Two-dimensional H in a harmonic well and in an electric field of 0.5, odd in x: a lower bound from the local energy, built term by term

An electron moves in the xz plane at distance r from a nucleus of charge 1 fixed at the origin. A harmonic trap centred on the origin has frequency 0.4 along z and 0 across. An electric field of 0.5 is parallel to z. E is the lowest level that is odd in x. In atomic units
  H = −∇²/2 + V, with V = −1/r + z/2 + 2z²/25.
A large variational calculation gives E ≈ −0.738923 (computed). The task is to prove a lower bound without a basis set.

The configurations are |z| ≤ r. The lowest state is unique and has no nodes beyond those that its symmetry forces, so it is χ times a function of r and z, where χ = x. As ∇²χ = 0, ∇²(χf) = χΔf, where Δf = ∇²f + 2∇χ·∇f/χ. Then
  |∇r|² = 1, |∇z|² = 1, ∇r·∇z = z/r, Δr = 3/r, Δz = 0.

The local energy of φ = χ exp(−S) is
  W = Hφ/φ = V + ΔS/2 − |∇S|²/2.
For any state ψ of this form, integration by parts gives ⟨ψ|H − W|ψ⟩ = ∫|∇ψ − ψ∇φ/φ|²/2 ≥ 0, so E ≥ inf W (Barta's inequality). Here S must be finite inside the region. It may have cusps, but no kink across a line, which would add a delta function to W. W is concave in the coefficients of S, so optimizing them is a convex problem with one constraint for each configuration, and only a few constraints are active. Adding a multiple of f to S changes W at the rate Δf/2 − ∇S·∇f. It can raise the best bound by at most its coefficient times the sum of these rates, weighted by the active constraints' Lagrange multipliers. Limits are for ε → 0⁺. Where W diverges, the constraint is that its leading coefficient is not negative, and the rates are those of that coefficient. The rates use the printed coefficients. Multipliers and optimized values are only computed. The multipliers add up to 1, apart from those where W diverges, and negligible ones are left out. “Proved” means that W ≥ the bound, with its denominators cleared, was verified rigorously for all configurations by Bernstein subdivision. Proved bounds are rounded down, and the gaps and their percentages come from the bounds and E as printed.

Start with S = αr + βz, for which
  W = (3α − 2)/(2r) − α²/2 − β²/2 − αβz/r + z/2 + 2z²/25.
With β = 0 and α = 0.67, E ≥ −1.01 is proved, which leaves a gap of 0.27 to the computed E.
At the optimum, the active constraints are:
  (1) r = 1/ε + 3, z = −3 (far away, at 90° to +z): W → −α²/2 − β²/2 − 39/50, multiplier 1
  (2) r = ε, z = 0 (at the origin, at 90° to +z): εW → 3α/2 − 1, multiplier 0.44
Constraint (1) lies on r = 1/ε + ℓ, z = −ℓ for some ℓ, where
  W → −α²/2 − β²/2 − ℓ/2 + 2ℓ²/25.

Each new term comes from a scan of simple ones, with constants sized from the variational wave function. Every candidate in turn is added, with all the coefficients roughly optimized, and one is picked by how much of the gap it closes, with a penalty for a long Δf. The other candidates shown are sampled afterwards, favouring those that gain, but leaving out any that beat it or nearly tie. Pairs of the candidates shown are tried too, though some may be skipped. A pair is kept only if it looks clearly better than those tried that include the term picked and have no tiny coefficient. The search also tries dropping a term that it added earlier, or changing any constant in it. These tries are reported only when they are adopted.

Round 1. About 40 candidates are tried for a term γf, including these:
  f = z²/(2 + r)², Δf = 2/(2 + r)² − 14z²/(r(2 + r)³) + 6z²/(2 + r)⁴.
  f = 1/(3 + r − z), Δf = −3/(r(3 + r − z)²) + 4/(3 + r − z)³ − 4z/(r(3 + r − z)³).
  f = r² − z², Δf = 6. It makes ε²W → −2γ² at r = 1/ε, z = 0, so γ = 0.
  f = z², Δf = 2.
  f = ln(2 + r), Δf = 3/(r(2 + r)) − 1/(2 + r)².
With all the coefficients optimized again:
  f | rates at (1), (2) | weighted sum | best γ | bound
  z²/(2 + r)² | 0, 0 | 0 | no gain (meaning under about 1% of what is left to gain)
  1/(3 + r − z) | 0, −0.17 | −0.075 | −2.0 | −0.916
  z² | 1, 0 | 1 | 0.11 | −0.902
  ln(2 + r) | 0, 0.75 | 0.33 | 0.57 | −0.916
Keep z², so that S = αr + βz + γz².
With γ = 0.11, β = 0.8 and α = 0.67, E ≥ −0.91 is proved, which leaves a gap of 0.17.
At the optimum, the active constraints are:
  (1) r = 1/ε + 2.94, z = −2.94 (far away, at 90° to +z): multiplier 0.71
  (2) r = 4.2, z = −4.2 (along −z): multiplier 0.23
  (3) r = 0.13, z = 0.13 (along +z): multiplier 0.06
Constraint (2) lies on r = ℓ, z = −ℓ for some ℓ, where
  W = (3α − 2)/(2ℓ) + γ − ℓ/2 + 2ℓ²/25 − (α − β + 2γℓ)²/2.

Round 2. About 35 candidates are tried for a term δf, including these:
  f = ln(3 + z²), Δf = 2/(3 + z²) − 4z²/(3 + z²)².
  f = z²/(20 + r), Δf = 2/(20 + r) − 7z²/(r(20 + r)²) + 2z²/(20 + r)³.
  f = z³/(20 + r)³, Δf = 6z/(20 + r)³ − 27z³/(r(20 + r)⁴) + 12z³/(20 + r)⁵.
  f = z²/(20 + r)², Δf = 2/(20 + r)² − 14z²/(r(20 + r)³) + 6z²/(20 + r)⁴.
  f = z³/r, Δf = 6z/r − 7z³/r³.
  f = 1/(3 + r − z).
With all the coefficients optimized again:
  f | rates at (1), (2), (3) | weighted sum | best δ | bound
  ln(3 + z²) | 0.036, −0.36, 0.20 | −0.045 | −0.53 | −0.890
  z²/(20 + r) | 0, −0.23, 0.029 | −0.051 | −0.63 | −0.887
  z³/(20 + r)³ | 0, 0.0022, 0.000037 | 0.00051 | 29 | −0.888
  z²/(20 + r)² | 0, −0.0096, 0.0014 | −0.0021 | −9.4 | −0.887
  z³/r | 0, 7.2, −0.89 | 1.6 | 0.010 | −0.890
  1/(3 + r − z) | 0, 0.012, −1.3 | −0.075 | −4.0 | −0.790
Keep 1/(3 + r − z), so that S = αr + βz + γz² + δ/(3 + r − z).
With δ = −4, γ = 0.147, β = 1.18 and α = 0.4, E ≥ −0.791 is proved, which leaves a gap of 0.052.
At the optimum, the active constraints are:
  (1) r = 3.36, z = −3.36 (along −z): multiplier 0.74
  (2) r = 1/ε + 2, z = −2 (far away, at 90° to +z): W → −α²/2 − β²/2 + 4βγ − 8γ² + γ − 17/25, multiplier 0.23
  (3) r = 1.4, z = 1.4 (along +z): multiplier 0.03
Constraint (3) lies on r = ℓ, z = ℓ for some ℓ, where
  W = (9α − δ − 6)/(6ℓ) + γ + ℓ/2 + 2ℓ²/25 − (α + β + 2γℓ)²/2.

Round 3. About 35 candidates are tried for a term ηf, including these:
  f = ln(20 + r), Δf = 3/(r(20 + r)) − 1/(20 + r)².
  f = 1/(10 + r − z), Δf = −3/(r(10 + r − z)²) + 4/(10 + r − z)³ − 4z/(r(10 + r − z)³).
  f = z/(100 + r²), Δf = 8r²z/(100 + r²)³ − 12z/(100 + r²)².
  f = z²/(5 + r), Δf = 2/(5 + r) − 7z²/(r(5 + r)²) + 2z²/(5 + r)³.
With all the coefficients optimized again:
  f | rates at (1), (2), (3) | weighted sum | best η | bound
  ln(20 + r) | 0.0057, 0, −0.044 | 0.0029 | 1.8 | −0.788
  1/(10 + r − z) | 0.0014, 0, −0.011 | 0.00071 | 78 | −0.768
  z/(100 + r²) | 0.0036, 0, −0.020 | 0.0021 | 58 | −0.748
  z²/(5 + r) | −0.22, 0, −0.73 | −0.18 | −0.43 | −0.753
Keep z/(100 + r²), so that S = αr + βz + γz² + δ/(3 + r − z) + ηz/(100 + r²).
With η = 58, δ = −7, γ = 0.156, β = 0.764 and α = 0.274, E ≥ −0.748 is proved, which leaves a gap of 0.0091.
At the optimum, the active constraints are:
  (1) r = 3.72, z = −2.03 (at 123° to +z): multiplier 0.48
  (2) r = 7.33, z = −3.54 (at 119° to +z): multiplier 0.3
  (3) r = 4.8, z = −4.8 (along −z): multiplier 0.12
  (4) r = 3.34, z = −3.34 (along −z): multiplier 0.08
  (5) r = 1.7, z = 0.9 (at 58° to +z): multiplier 0.02

Round 4. About 35 candidates are tried for a term ζf, including these:
  f = ln(100 + r²), Δf = 8/(100 + r²) − 4r²/(100 + r²)².
  f = z/(2 + r), Δf = 2z/(2 + r)³ − 5z/(r(2 + r)²).
  f = ln(2 + r).
One more from the sample is left out, because its weighted sum of rates is unreliable.
With all the coefficients optimized again:
  f | rates at (1), (2), (3), (4), (5) | weighted sum | best ζ | bound
  ln(100 + r²) | 0.024, −0.020, −0.033, 0.017, −0.0058 | 0.0028 | 0.88 | −0.7465
  z/(2 + r) | −0.032, 0.014, 0.073, 0.086, −0.40 | −0.0035 | −0.065 | −0.7476
  ln(2 + r) | 0.032, −0.031, −0.083, 0.013, −0.16 | −0.0061 | −0.48 | −0.7457
Keep ln(2 + r), so that S = αr + βz + γz² + δ/(3 + r − z) + ηz/(100 + r²) + ζ ln(2 + r).
With ζ = −0.5, η = 47, δ = −7.3, γ = 0.16, β = 0.896 and α = 0.379, E ≥ −0.7459 is proved, which leaves a gap of 0.0070.
At the optimum, the active constraints are:
  (1) r = 7.32, z = −3.15 (at 115° to +z): multiplier 0.46
  (2) r = 2.58, z = −2.58 (along −z): multiplier 0.23
  (3) r = 3.72, z = −1.47 (at 113° to +z): multiplier 0.18
  (4) r = 5.1, z = −5.1 (along −z): multiplier 0.11
  (5) r = 2, z = 1.1 (at 57° to +z): multiplier 0.02

Round 5. About 25 candidates are tried for a term κf, including these:
  f = z/(10 + r²), Δf = 8r²z/(10 + r²)³ − 12z/(10 + r²)².
  f = z²/(20 + r)².
  f = z³/(2 + r)³, Δf = 6z/(2 + r)³ − 27z³/(r(2 + r)⁴) + 12z³/(2 + r)⁵.
  f = ln(10 + r²), Δf = 8/(10 + r²) − 4r²/(10 + r²)².
  f = z³/(5 + r)³, Δf = 6z/(5 + r)³ − 27z³/(r(5 + r)⁴) + 12z³/(5 + r)⁵.
  f = z²/(30 + r²), Δf = 2/(30 + r²) − 16z²/(30 + r²)² + 8r²z²/(30 + r²)³.
  f = z²/r, Δf = 2/r − 5z²/r³.
With all the coefficients optimized again:
  f | rates at (1), (2), (3), (4), (5) | weighted sum | best κ | bound
  z/(10 + r²) | −0.0017, 0.041, −0.017, 0.0010, −0.11 | 0.0035 | 0.19 | −0.7453
  z²/(20 + r)² | 0.00095, 0.00017, 0.0044, −0.012, −0.0053 | −0.00016 | −9.8 | −0.7443
  z³/(2 + r)³ | −0.010, 0.076, −0.037, 0.11, −0.046 | 0.017 | 0.12 | −0.7444
  ln(10 + r²) | −0.0537, 0.182, 0.0717, −0.187, −0.151 | 0.0065 | 0.085 | −0.7454
  z³/(5 + r)³ | −0.0041, 0.0063, −0.011, 0.045, −0.0084 | 0.0024 | 0.50 | −0.7450
  z²/(30 + r²) | 0.0091, −0.013, 0.054, −0.12, −0.077 | −0.0038 | −0.33 | −0.7449
  z²/r | 0.11, −0.61, 0.63, −1.2, −1.2 | −0.13 | −0.014 | −0.7447
Keep z²/(20 + r)², so that S = αr + βz + γz² + δ/(3 + r − z) + ηz/(100 + r²) + ζ ln(2 + r) + κz²/(20 + r)².
With κ = −10, ζ = −0.5, η = 33, δ = −5.8, γ = 0.174, β = 0.98 and α = 0.402, E ≥ −0.7445 is proved, which leaves a gap of 0.0056.
At the optimum, the active constraints are:
  (1) r = 5.37, z = −2.62 (at 119° to +z): multiplier 0.738
  (2) r = 5.5, z = −5.5 (along −z): multiplier 0.13
  (3) r = 1.96, z = −1.96 (along −z): multiplier 0.11
  (4) r = 1.6, z = 0.7 (at 64° to +z): multiplier 0.02
  (5) r = 1, z = −1 (along −z): multiplier 0.002

Round 6. About 20 candidates are tried for a term νf, including these:
  f = z³/r.
  f = z²/(2 + r), Δf = 2/(2 + r) − 7z²/(r(2 + r)²) + 2z²/(2 + r)³.
  f = z²/(2 + r)².
  f = ln(30 + r²), Δf = 8/(30 + r²) − 4r²/(30 + r²)².
  f = ln(30 + z²), Δf = 2/(30 + z²) − 4z²/(30 + z²)².
  f = z³/(20 + r)³.
With all the coefficients optimized again:
  f | rates at (1), (2), (3), (4), (5) | weighted sum | best ν | bound
  z³/r | −1.76, 12.2, −0.0812, −0.127, −0.0922 | 0.28 | 0.0028 | −0.7438
  z²/(2 + r) | 0.204, −1.12, −0.0126, −0.301, 0.146 | −0.0022 | no gain
  z²/(2 + r)² | 0.026, −0.10, −0.092, −0.089, −0.067 | −0.0058 | no gain
  ln(30 + r²) | 0.00168, −0.144, 0.129, 0.00652, 0.146 | −0.0029 | −0.29 | −0.7437
  ln(30 + z²) | 0.037, −0.19, 0.040, −0.033, 0.049 | 0.0064 | 0.40 | −0.7427
  z³/(20 + r)³ | −0.00059, 0.0044, −0.00049, −0.0000053, −0.00035 | 0.000082 | 8.5 | −0.7437
Keep ln(30 + z²), so that S = αr + βz + γz² + δ/(3 + r − z) + ηz/(100 + r²) + ζ ln(2 + r) + κz²/(20 + r)² + ν ln(30 + z²).
With ν = 0.4, κ = −18, ζ = −0.7, η = 24, δ = −6.9, γ = 0.1833, β = 1.103 and α = 0.435, E ≥ −0.7429 is proved, which leaves a gap of 0.0040.

In all, S = 0.435r + 1.103z + 0.1833z² − 6.9/(3 + r − z) + 24z/(100 + r²) − 0.7 ln(2 + r) − 18z²/(20 + r)² + 0.4 ln(30 + z²)
gives E ≥ −0.7429. The gap is 1.5% of the first one. Optimized, all the terms give −0.7427, and leaving out one that was added earlier would give:
  without z²: −0.792
  without 1/(3 + r − z): −0.789
  without z/(100 + r²): −0.7484
  without ln(2 + r): −0.7474
  without z²/(20 + r)²: −0.7456